Frustrated O(8) quantum rotors on the face-centred cubic lattice

Each site of the infinite face-centred cubic lattice has a unit vector n with 8 components, whose squared angular momentum L² has levels l(l + 6). A site has 12 neighbours.
H = ½ Σ L_i² + 4 Σ_⟨ij⟩ n_i·n_j.
Bound the ground-state energy per site, e.

Bounds are rounded outwards (lower ones down, upper ones up). Gaps come from the printed bounds.

Write the coupling as −24n·γn, where the matrix γ has −1/12 on bonds. Since (Σ n)² ≥ 0 on each tetrahedron, −1 ≤ γ ≤ 1/3, and dropping L² gives e ≥ −8. Next give each bond the share |γ_ij| of its ends' kinetic energy. Its ground state is rotation invariant, and there it is |γ_ij| times the pendulum L² − 48 cos θ, with cos θ = −n_i·n_j, which is tridiagonal on the zonal harmonics C_l, since cos θ C_l = ((l + 6)C_(l+1) + l C_(l−1))/(2l + 6). Its off-diagonal entries are negative, so putting any positive numbers in place of the C_l bounds it by the least ratio of a row's value to its C_l. Successive ratios C_l/C_(l−1) = 0.452, 0.368, 0.303, 0.252, 0.213, 0.184, 0.207, 1, 1, … give at least −21.74. The shares add up to ½ per site, so e ≥ −10.870.

Completing a square gives L_i² ≥ div F_i − F_i² for any tangent field F_i. For a matrix B = b(γ), let F_i be the part of (Bn)_i tangent to the sphere, and s = n_i·(Bn)_i. Then L_i² ≥ 7(B_ii − s) + s² − (Bn)_i², and s² − 7s ≥ −49/4. What is left of H is a quadratic form in unit vectors, which its extreme eigenvalue bounds, so
e ≥ (7/2) tr b − 49/8 − ½ max(b² + 48γ),
with the trace taken per site and the maximum over −1 ≤ γ ≤ 1/3. Closed walks give tr γ² = 12/12² = 1/12, tr γ³ = −48/12³ = −1/36, tr γ⁴ = 540/12⁴, tr γ⁵ = −4320/12⁵ and tr γ⁶ = 42240/12⁶, while tr γ = 0.
b = 4.33 − 4.19γ has tr b = 4.33 and b² + 48γ = 18.7489 + 11.7146γ + 17.5561γ² ≤ 24.605, so e ≥ −3.273.
b = 4.54 − 5.69γ − 3.07γ² has tr b ≈ 4.28417 and b² + 48γ = 20.6116 − 3.6652γ + 4.5005γ² + 34.9366γ³ + 9.4249γ⁴ ≤ 21.301, so e ≥ −1.781.
b = 4.5 − 5.57γ − 4.16γ² − 2.35γ³ has tr b ≈ 4.21861 and b² + 48γ = 20.25 − 2.13γ − 6.4151γ² + 25.1924γ³ + 43.4846γ⁴ + 19.552γ⁵ + 5.5225γ⁶ ≤ 20.386, so e ≥ −1.553.
The spherical model's b = √(18.84 − 48γ) has tr b ≥ 4.0619 by Gauss quadrature, so e ≥ −1.329.

From above, independent rotors with |ψ|² = exp(κ cos θ), about axes that sum to zero on each tetrahedron, have ⟨cos θ⟩ = m(κ) = I₄(κ)/I₃(κ) and energy (7/8)κm − 8m². At κ = 2.4, m = 0.2807 and e ≤ −0.040. Let |ψ|² be the distribution of the directions of Gaussian vectors, each component with covariance R = (16 + 4.7 − 48γ)^(−1/2). Their correlation ρ ≤ −0.08410 across bonds gives ⟨n_i·n_j⟩ = (1225π/4096)ρ ₂F₁(½, ½; 5; ρ²) ≤ −0.07904. The kinetic energy is ⅛ of the Fisher information under rotations, which forgetting the lengths can't raise. So it is at most 7(R_ii (R⁻¹)_ii − 1) ≤ 0.8219, and e ≤ 0.8219 − 24 × 0.07904 ≤ −1.075.

The table collects the lower bounds, by the degree of b. Gaps to −1.075 are relative to the best trial state's |e|, 1.075.
method | e ≥ | gap | seconds
single bonds | −10.870 | 911% | –
degree 1 | −3.273 | 204% | 0.004
degree 2 | −1.781 | 66% | 0.01
degree 3 | −1.553 | 44% | 0.01
degree 5 | −1.376 | 28% | 0.03
degree 8 | −1.334 | 24% | 0.1
square root | −1.329 | 24% | 0.09
So −1.329 ≤ e ≤ −1.075. Second-order perturbation theory gives −(6 × 16)/56 ≈ −1.714, below the proved floor.

With the coupling scaled, and the better lower bound's gap relative to the size of the upper bound:
factor | e ≥ (bonds) | e ≥ (square root) | e ≤ | state | gap
1/8 | −0.3122 | −0.0285 | −0.0222 | Gaussian | 28%
1/4 | −1.1532 | −0.1069 | −0.0842 | Gaussian | 27%
1/2 | −3.797 | −0.386 | −0.308 | Gaussian | 25%
2 | −27.83 | −4.38 | −3.38 | Gaussian | 30%
4 | −65.88 | −13.03 | −9.78 | product | 33%
16 | −319.68 | −83.94 | −77.73 | product | 8.0%